Magnetization steps of spins 3/2 on a triangle of triangles

All 9 sites have spin s = 3/2. H = Σ J Sᵢ·Sⱼ over 12 bonds:
J = 2 on 1–9, 3–4, 6–7
J = 1 on 1–2, 1–3, 2–3, 4–5, 4–6, 5–6, 7–8, 7–9, 8–9
Bound the lowest energy E(S) of each total spin. With M the total Sᶻ, which M are provably the ground state's in H − hM?

Bounds on E(S) are rounded outwards (lower ones down, upper ones up). Gaps, steps and percentages come from the printed numbers.

The polarized state has E(27/2) = 9×2.25 + 3×4.5 = 33.75. A magnon Σ uᵢS⁻ᵢ lowers this by ε if εuᵢ = Σⱼ J sⱼ(uᵢ − uⱼ). Here Σⱼ J sⱼ is 6 on {1,3,4,6,7,9} and 3 on {2,5,8}, which leads to ε(ε − 3/2)²(ε − 9/2)³(ε − 9)²(ε − 21/2) = 0. The largest ε is 10.5. With each spin split into 2s spins 1/2, magnons are bosons whose hard cores and SᶻSᶻ repulsion (J > 0) only raise the energy, so E(27/2 − k) ≥ 33.75 − 10.5k, and ε is the saturation field. A mode with this ε has u = 1 on {1,4,7} and −1 on {3,6,9}, and 0 elsewhere.

For S = 9/2, split H − 1.5M into solvable pieces, whose minima add up to a lower bound. S(A) sums the spins on the sites A, and a ⊗ b → c gives the sizes of two spins and of their sum. M′ is a piece's own M:
  2 S₁·S₉ is least at 3/2 ⊗ 3/2 → 0: 2×(−3.75) = −7.5; likewise S₃·S₄ and S₆·S₇
  0.5 S(1,2,3)² − 1.5M′ is least at spin 1/2: 0.5×0.75 − 1.5×(1/2) = −0.375; likewise S(4,5,6)² and S(7,8,9)²
The pieces' fields total 1.5 on every site. Subtract the squares' s(s+1) terms, 16.875. The sum is −3×7.5 − 3×0.375 − 16.875 = −40.5, so at M = S, E(S) ≥ −40.5 + 1.5S.

A moment bound minimizes ⟨H⟩ requiring only ⟨O†O⟩ ≥ 0 for spin polynomials O of a given degree (at degree 3, scalars and vectors on connected sites), and that S² acts as S(S+1) in the moments used. From degree 2 it also uses two facts about a sector's lowest state: ⟨[H, Sᵢ·Sⱼ×Sₖ]⟩ = 0, and ⟨[O, [H, O]]⟩ ≥ 0 for O = Σ c Sᵢ·Sⱼ. At S = 9/2 the sizes are 8 (<0.1 s), 132 (0.1 s) and 446 (0.2 s) moments. Certified bounds on E(S), with the pieces retuned for each S:
S | multiplets | magnons ≥ | pieces ≥ | degree 1 ≥ | degree 2 ≥ | degree 3 ≥ | trial ≤
25/2 | 8 | 23.250 | 23.250 | 5.938 | 22.890 | 23.249 | 23.250
23/2 | 36 | 12.750 | 12.750 | −2.686 | 13.021 | 13.453 | 13.500
21/2 | 120 | 2.250 | 2.250 | −10.309 | 4.145 | 4.595 | 4.667
19/2 | 321 | −8.250 | −5.250 | −16.932 | −3.736 | −3.283 | −3.163
17/2 | 720 | −18.750 | −12.750 | −22.554 | −10.621 | −10.179 | −10.044
15/2 | 1392 | −29.250 | −20.250 | −27.174 | −16.505 | −16.085 | −15.927
13/2 | 2352 | −39.750 | −24.750 | −30.792 | −21.373 | −20.995 | −20.800
11/2 | 3501 | −50.250 | −29.250 | −33.408 | −25.228 | −24.913 | −24.702
9/2 | 4600 | −60.750 | −33.750 | −35.251 | −28.046 | −27.801 | −27.648
7/2 | 5300 | −71.250 | −35.250 | −36.751 | −29.660 | −29.382 | −28.961
5/2 | 5256 | −81.750 | −36.750 | −37.917 | −30.834 | −30.555 | −30.179
3/2 | 4269 | −92.250 | −38.250 | −38.751 | −31.644 | −31.361 | −30.995
1/2 | 2400 | −102.750 | −38.250 | −39.251 | −32.096 | −31.799 | −31.490

Relative to the spectrum's width, about 33.75 + 31.49 = 65.24, the worst gaps to the trial energies are 109% for magnons (at S = 1/2), 11% for pieces (at S = 3/2), 27% for degree 1 (at S = 25/2), 1.1% for degree 2 (at S = 7/2) and 0.65% for degree 3 (at S = 7/2).

M = S is lowest wherever its trial energy − hS is below the lower bound − hS′ of every other spin S′. That proves these steps below saturation:
  M = 1/2 between h = 0 and −31.361 + 31.49 = 0.129
  M = 9/2 between h = −27.648 + 29.382 = 1.734 and −24.913 + 27.648 = 2.735
  M = 11/2 between h = −24.702 + 27.801 = 3.099 and −20.995 + 24.702 = 3.707
  M = 13/2 between h = −20.8 + 24.913 = 4.113 and −16.085 + 20.8 = 4.715
  M = 15/2 between h = −15.927 + 20.995 = 5.068 and −10.179 + 15.927 = 5.748
  M = 17/2 between h = −10.044 + 16.085 = 6.041 and −3.283 + 10.044 = 6.761
  M = 19/2 between h = −3.163 + 10.179 = 7.016 and 4.595 + 3.163 = 7.758
  M = 21/2 between h = 4.667 + 3.283 = 7.95 and 13.453 − 4.667 = 8.786
  M = 23/2 between h = 13.5 − 4.595 = 8.905 and 23.25 − 13.5 = 9.75
  M = 25/2 between h = 23.25 − 13.453 = 9.797 and 33.75 − 23.25 = 10.5
The widest of these, at 1/3 of the full M, spans 9.5% of the saturation field. The table leaves M = 3/2, 5/2 and 7/2 undecided.